Bose–Hubbard model on the lattice of corner-sharing octahedra at filling 1

Each site of the infinite lattice of corner-sharing octahedra (the anion sites of a cubic perovskite) holds any number of bosons, n = b†b. A site has 8 neighbours.
H = −Σ_⟨ij⟩ K_ij + Σ u_i, with K_ij = b_i†b_j + h.c. and u = 3n(n − 1).
Bound e, the lowest energy per site at mean density ⟨n⟩ = 1.

Bounds and percentage ranges are rounded outwards (lower ends down, upper ends up). Gaps and other percentages come from the printed numbers.

Anderson's bound writes H as a sum of overlapping cluster Hamiltonians h, each at least its lowest level. A chemical potential handles the density: replacing u by v = u + 2.5n shifts e by 2.5. Each h conserves N = Σ n, so small N can be diagonalized (levels at or near the minimum are rounded down, to certified floors). For the tail of large N, h is bounded by a sum of one-site floors, since ±K_ij ≤ n_i + n_j.
A bond has h = −K₁₂ + (1/8)(v₁ + v₂). On |1, 1⟩, |2, 0⟩ (symmetrized) it is [5/8, −2; −2, 11/8]. For N = 0…4 the lowest levels are 0, −0.688, −1.0349, −1.025, −0.652. For whole n the floor is 0.375n² − 1.0625n ≥ 0.7n − 2.025 on each end, so h ≥ 0.7N − 4.05, which is at least −0.55 from N = 5 on. So e ≥ −2.5 + 4 × (−1.0349) ≥ −6.640.

For the star of bonds around a site, let h be 0.55u + 1.5n at the centre, plus the mean of 0.45u + 1.97n − 4K over its 8 neighbours. For N = 0…12 the lowest levels are 0, −0.674, −1.16, −1.534, −1.825, −2.047, −2.208, −2.312, −2.3634, −2.364, −2.315, −2.218, −2.074, and none is below −1.884 from there to N = 20. For whole n the floor is 1.65n² − 4.15n ≥ 0.42n − 2.92 on the centre and 0.16875n² − 0.4225n ≥ 0.42n − 1.01 on each of 8 tips, so h ≥ 0.42N − 11, which is at least −2.18 from N = 21 on. The stars add up to H with u replaced by u + 3.47n, so e ≥ −3.47 − 2.364 ≥ −5.834.

Trial states bound e from above. The best Gutzwiller product of one-site states that was found has probabilities P(0), P(1), … ≈ 0.282, 0.476, 0.205, 0.034, 0.003, <0.001, … with |⟨b⟩| = 0.97. From its unrounded amplitudes, on-site energy 1.952 and hopping −7.586 give e ≤ −5.634. Products of clusters of 2 sites, holding 1/8 of the bonds, give −5.638. Those of 3 sites, holding 1/4 of the bonds, give −5.643. Those of 4 sites, holding 5/16 of the bonds, give −5.646.

In the table, a cluster's bonds first have equal weights within a class, each with its share of its ends. Then each u, n and bond gets its own weight. The chemical potential is optimized for every entry. Sectors up to the listed N are certified one by one, on symmetric states, which hold the lowest level by Perron–Frobenius. Gaps from the reweighted bounds to −5.646 are relative to T = 7.59, the size of the hopping energy in the cluster product.
clusters | sites | N ≤ | states in the largest sector | e ≥ (equal) | e ≥ (reweighted) | gap | seconds
bonds | 2 | 24 | 13 | −6.640 | −6.640 | 13% | 0.05
triangles | 3 | 8 | 10 | −6.272 | −6.272 | 8.2% | 0.04
two triangles on one bond | 4 | 10 | 91 | −6.107 | −6.101 | 6.0% | 0.1
stars | 9 | 22 | 3262 | −5.837 | −5.834 | 2.5% | 0.8

Once averaged over the lattice's symmetries, a state has the same ⟨n⟩, ⟨u⟩ and ⟨K⟩ throughout each class, and reweighting exploits that. The optimum of the equally weighted stars has these uncertified averages:
part | averages | its best share of the class's u or K
α: 1 site of degree 8 | ⟨n⟩ = 1.00, ⟨u⟩ = 1.861 | 0.55
β: 8 sites of degree 1 | ⟨n⟩ = 1.00, ⟨u⟩ = 1.763 | 0.45
8 bonds α–β | ⟨K⟩ = 1.91 | 1.00
After reweighting, ⟨u⟩ = 1.815 on sites and ⟨K⟩ = 1.91 on bonds. Leaving the weights of n or of u unoptimized gives −5.835 or −5.837. With all weights free, also making equivalent sites agree on every P(n) up to n = 4 adds nothing visible. At the reweighted optimum (−5.834) the 9-site cluster has N = 9, and P(n) ≈ 0.268, 0.495, 0.206, 0.029, 0.002, <0.001, … on a site of degree 8, against 0.281, 0.478, 0.205, 0.034, 0.002, <0.001, … in the cluster product. Thus −5.834 ≤ e ≤ −5.646, and the Gutzwiller bound is too high by 0.15% to 2.7% of T.

With the hopping scaled by s, using reweighted stars:
s | e ≥ | Gutzwiller e ≤ | its largest |⟨b⟩|
1/4 | −0.525 | −0.402 | 0.80
1/2 | −2.124 | −1.967 | 0.93
3/4 | −3.943 | −3.761 | 0.96
5/4 | −7.761 | −7.546 | 0.98
3/2 | −9.707 | −9.481 | 0.99
2 | −13.633 | −13.390 | 0.99
As e is concave in s, the true hopping energy at s = 1 is at least (−13.633 + 5.646)/1 = −7.987 and at most (−5.646 + 2.124)/0.5 = −7.044.